A lower bound from overlapping impurity models for a benzenoid C₂₆H₁₄ hydrocarbon of seven rings in the Hubbard model

The molecule is C₂₆H₁₄, with the SMILES c1ccc2c(c1)c1ccc3cccc4c5cccc6ccc2c(c65)c1c34. Its 26 carbons, numbered in that order, have one π orbital each, and the 32 bonds are 1–2–3–4–5–6, 7–8–…–24, 25–26, 1–6, 4–22, 5–7, 7–25, 10–26, 14–26, 15–24, 19–24 and 23–25. The Hamiltonian is H = −t Σ hᵢⱼ + U Σ nᵢ↑nᵢ↓, where hᵢⱼ = Σσ (c†ᵢσ cⱼσ + h.c.) hops along a bond. Here t = 1 and U = 4, so energies are in units of t.

We bound E₀, the lowest energy of this finite lattice model with 26 π electrons, by writing H as small impurity models plus free electrons.

Bounds are rounded outwards (lower ones down, upper ones up). Gaps and their percentages come from the printed numbers.

The Hückel levels are ±2.670, ±2.263, ±2.203, ±1.778, ±1.655, ±1.594, ±1.251, ±1.207, ±1 (twice), ±0.854, ±0.746 and ±0.383, so 26 free electrons close a shell below a gap of 0.766. The best determinant found, which breaks spin symmetry with |n↑ − n↓| up to 0.77, gives −14.671 and a matrix-product state of bond dimension 320 gives E₀ ≤ −17.663. The difference, 2.992, serves as the correlation energy.

Let P be the spin-summed density matrix of free electrons at a temperature τ. For τ = 1, the best of seven tried for single atoms, the chemical potential is 0.00 and the occupations, each rounded from its full value, are 1.87, 1.81, 1.80, 1.71, 1.68, 1.66, 1.56, 1.54, 1.46 (×2), 1.40, 1.36, 1.19, 0.81, 0.64, 0.60, 0.54 (×2), 0.46, 0.44, 0.34, 0.32, 0.29, 0.20, 0.19 and 0.13. In P, atom i is tied to just one other orbital, its bath fᵢ ∝ Σ Pᵢⱼcⱼ over j ≠ i. Since 4n↑n↓ = 2(n − 1)² + 2(n − 1), we take from H, for each atom, the two-orbital piece 2(nᵢ − 1)² − vΣσ(c†ᵢσfᵢσ + h.c.), with fᵢ normalized. What remains has no interaction, and the lowest energies of all the parts add up to a lower bound, although the fᵢ overlap. A piece's lowest energy is 1 − √(1 + 4v²). Below, fᵢ is row i of 100P, rounded and without its smallest entries, for the first of the equivalent atoms; v is tuned; and the slack is the piece's mean in the symmetry-averaged trial state less its bound.

atoms | fᵢ ∝ | v | energy ≥ | slack
1, 2 | 41c₂ + 41c₆ − 5c₄ − 2c₇ | 0.62 | −0.5930 | 0.098
3, 6 | 41c₂ + 39c₄ − 5c₆ − 2c₇ − 2c₂₁ − 2c₂₃ | 0.62 | −0.5930 | 0.109
4, 5 | 39c₃ + 37c₅ + 36c₂₂ − 5c₁ − 4c₂₅ − 2c₈ − 2c₂₀ − 2c₂₄ | 0.67 | −0.6721 | 0.146
7, 22 | 39c₈ + 37c₂₅ + 36c₅ − 4c₁₀ − 4c₂₂ − 2c₁ − 2c₃ − 2c₁₄ − 2c₂₄ | 0.68 | −0.6881 | 0.167
8, 21 | 41c₉ + 39c₇ − 5c₂₆ − 2c₄ − 2c₆ − 2c₁₁ − 2c₂₃ | 0.62 | −0.5930 | 0.115
9, 20 | 41c₈ + 39c₁₀ − 5c₂₅ − 2c₅ − 2c₁₂ − 2c₁₄ | 0.62 | −0.5930 | 0.117
10, 19 | 39c₉ + 39c₁₁ + 37c₂₆ − 5c₁₃ − 4c₇ − 2c₁₅ − 2c₂₃ | 0.74 | −0.7862 | 0.147
11, 18 | 41c₁₂ + 39c₁₀ − 5c₁₄ − 2c₈ − 2c₂₅ | 0.58 | −0.5316 | 0.120
12, 17 | 41c₁₁ + 41c₁₃ − 5c₂₆ − 2c₉ − 2c₁₅ | 0.63 | −0.6087 | 0.097
13, 16 | 41c₁₂ + 39c₁₄ − 5c₁₀ − 2c₁₆ − 2c₂₄ − 2c₂₅ | 0.59 | −0.5468 | 0.114
14, 15 | 39c₁₃ + 37c₂₆ + 36c₁₅ − 5c₁₁ − 4c₂₃ − 2c₇ − 2c₉ − 2c₁₇ − 2c₁₉ | 0.76 | −0.8195 | 0.164
23, 25 | 37c₂₂ + 37c₂₄ + 37c₂₅ − 5c₂₀ − 4c₅ − 4c₁₄ − 2c₃ − 2c₈ − 2c₁₀ − 2c₁₆ − 2c₁₈ | 0.71 | −0.7368 | 0.163
24, 26 | 37c₁₅ + 37c₁₉ + 37c₂₃ − 5c₁₇ − 5c₂₁ − 4c₂₆ − 2c₄ − 2c₇ − 2c₁₃ | 0.68 | −0.6881 | 0.155

The 26 pieces add up to at least −16.8998. H's one-body matrix less theirs has eigenvalues e = ±0.809, ±0.508, ±0.456, ±0.228, ±0.206, ±0.119, ±0.077, ±0.059, ±0.013, ±0.010, ±0.005, ±0.003 and ±0.0003, and the remainder is Σ e(n − 1) over those orbitals. With 26 electrons Σ e(n − 1) is at least −4.987, so E₀ ≥ −4.987 − 16.8998 = −21.8868. The 26 pieces' slacks add up to 3.424, which is 81% of the 4.2238 between this and the upper bound. The pieces take so much hopping that the gap at the Fermi level shrinks from 0.766 to almost nothing in the remainder.

With P unrounded, τ sets how far the baths reach. A piece can also be a bond with its baths (orthogonalized to it and each other), any one-body terms and tuned shares of U. Each bound is found and verified in about 0.4 s for atoms and 2.8 s for bonds, and gaps are shares of the correlation energy.

τ | neighbours' share of Σ Pᵢⱼ², i ≠ j | E₀ ≥ from 26 atoms | gap | E₀ ≥ from 32 bonds | gap
0.1 | 85% | −25.161 | 251% | −22.467 | 161%
0.2 | 87% | −24.481 | 228% | −21.940 | 143%
0.3 | 90% | −23.713 | 202% | −21.313 | 122%
0.5 | 94% | −22.623 | 166% | −20.328 | 89%
0.7 | 97% | −22.111 | 149% | −19.764 | 70%
1 | 99% | −21.888 | 141% | −19.370 | 57%
2 | 99.9% | −22.014 | 145% | −19.821 | 72%

Without baths, the bounds and gaps are −37.209 (653%) for atoms, −31.444 (461%) for bonds and −25.014 (246%) for triples. At best, −19.370 ≤ E₀ ≤ −17.663. At other U, the best of those temperatures give:

U | best determinant | E₀ ≤ | τ | E₀ ≥ from atoms | gap | τ | E₀ ≥ from bonds | gap
8 | −7.813 | −9.898 | 2 | −14.329 | 213% | 2 | −11.489 | 76%